Rydberg blockade on a king's graph with vacancies (23 atoms), at detuning Δ = 0.5

23 atoms sit on a square grid of spacing 1 (dots are empty):
  1  2  3  4  .  5
  6  7  8  9 10  .
 11 12  . 13  . 14
 15 16 17 18  . 19
  . 20 21 22  . 23
A radius of 1.6 blockades 51 pairs. No such pair may be doubly excited. In units of half the Rabi frequency, H = −Σ σˣᵢ − Δk on the allowed configurations, where k counts excited atoms and Δ = 0.5. Bound the lowest energy E₀.

Bounds, including those on Hψ/ψ, ⟨k⟩ and the cliques' levels, are rounded outwards (lower ones down, upper ones up). Widths come from the printed bounds.

Keeping the blockade only inside the cliques {1,2,6,7}, {3,4,8,9}, {5,10}, {11,12,15,16}, {13}, {14}, {17,18,21,22}, {19,23}, {20} enlarges the space, which can only lower the energy. Each clique is then a superatom whose drive grows as √size, with lowest level −(0.5 + √(0.25 + 4×4))/2 > −2.266, −(0.5 + √(0.25 + 4×2))/2 > −1.687 and −(0.5 + √(0.25 + 4×1))/2 > −1.281, so E₀ ≥ −4×2.266 − 2×1.687 − 3×1.281 = −16.281.

Off-diagonal elements are ≤ 0, so E₀ ≥ min Hψ/ψ for any ψ > 0 (Barta). The N(k) configurations with k excitations leave at most F(k) atoms free to be excited. Take ψ = 0.67ᵏ. Then Hψ/ψ (last column) is lowest for an excited set that leaves the most free:
k | N | such a set | its free atoms | F | −k/0.67 − 0.5k − 0.67F ≥
0 | 1 | {} | {1…23} | 23 | −15.41
1 | 23 | {5} | {1,2,3,4,6,7,8,9,11…23} | 21 | −16.07
2 | 202 | {5,14} | {1,2,3,4,6,7,8,9,11,12,13,15,16,17,18,20,21,22,23} | 19 | −16.72
3 | 876 | {5,14,23} | {1,2,3,4,6,7,8,9,11,12,13,15,16,17,18,20,21,22} | 18 | −18.04
4 | 2031 | {1,5,14,23} | {3,4,8,9,11,12,13,15,16,17,18,20,21,22} | 14 | −17.36
5 | 2555 | {4,5,13,14,23} | {1,2,6,7,11,12,15,16,20,21,22} | 11 | −17.34
6 | 1703 | {4,5,13,14,22,23} | {1,2,6,7,11,12,15,16,20} | 9 | −17.99
7 | 578 | {4,5,13,14,20,22,23} | {1,2,6,7,11,12} | 6 | −17.97
8 | 96 | {1,3,5,13,14,20,22,23} | {11,12} | 2 | −17.29
9 | 6 | {1,3,5,11,13,14,20,22,23} | {} | 0 | −17.94
So this ψ gives E₀ ≥ −18.04. From above, ψ = 0.7ᵏ weights the rows by N×0.49ᵏ ≈ 1, 11.3, 48.5, 103, 117, 72.2, 23.6, 3.92, 0.319, 0.00977. The unrounded weights give ⟨k⟩ ≥ 3.723, so E₀ ≤ −(0.5 + 2/0.7)⟨k⟩ ≤ −12.49.

Now let ψ be any function of k. Barta gives E₀ ≥ −17.61 if every ratio r(k) = ψ(k+1)/ψ(k) has F(k)r(k) ≤ 17.61 − 0.5k − k/r(k−1). Rounding each down:
  r(0) = 17.61/23 → 0.76565
  r(1) = (17.61 − 0.5 − 1/0.76565)/21 → 0.75256
  r(2) = (17.61 − 1 − 2/0.75256)/19 → 0.73433
  r(3) = (17.61 − 1.5 − 3/0.73433)/18 → 0.66803
  r(4) = (17.61 − 2 − 4/0.66803)/14 → 0.6873
  r(5) = (17.61 − 2.5 − 5/0.6873)/11 → 0.71228
  r(6) = (17.61 − 3 − 6/0.71228)/9 → 0.68737
  r(7) = (17.61 − 3.5 − 7/0.68737)/6 → 0.65437
  r(8) = (17.61 − 4 − 8/0.65437)/2 → 0.69225
and finally 17.61 − 4.5 − 9/0.69225 ≈ 0.11 ≥ 0. This is a tridiagonal eigenproblem with squared off-diagonals (k+1)F(k) = 23, 42, 57, 72, 70, 66, 63, 48, 18. Rayleigh's upper bound replaces F(k) by its mean (k+1)N(k+1)/N(k), giving 23, 2²×202/23 ≈ 35.1, 3²×876/202 ≈ 39.0, 4²×2031/876 ≈ 37.1, 5²×2555/2031 ≈ 31.5, 6²×1703/2555 ≈ 24.0, 7²×578/1703 ≈ 16.6, 8²×96/578 ≈ 10.6, 9²×6/96 ≈ 5.06.

Barta's and Rayleigh's bounds, each optimized separately, with parameters counted after symmetry and widths relative to the 8.9056 that driving provably gains below −4.5:
  ψ(k), from the two tridiagonal eigenvalues (9 parameters): [−17.6095, −12.5548], 57%
  a factor per excited atom (23 parameters, 0.3 s): [−15.1949, −13.3497], 21%
  × a function of k (31 parameters, 0.4 s): [−14.7878, −13.3580], 16%
  × a factor per free atom (50 parameters, 2 s): [−13.6278, −13.4017], 2.5%
  × pair factors at distance 2 in the blockade graph (101 parameters, 19 s): [−13.5568, −13.4028], 1.7%
  eigenvector (all 8071 configurations): [−13.4057, −13.4056]

Eigenvectors also give E₀ ≥ −12.3404 at Δ = 0.25 and −14.6116 at 0.75. By concavity in Δ, the ground state's ⟨k⟩ lies between 4(13.4056 − 12.3404) = 4.2608 and 4(14.6116 − 13.4056) = 4.824.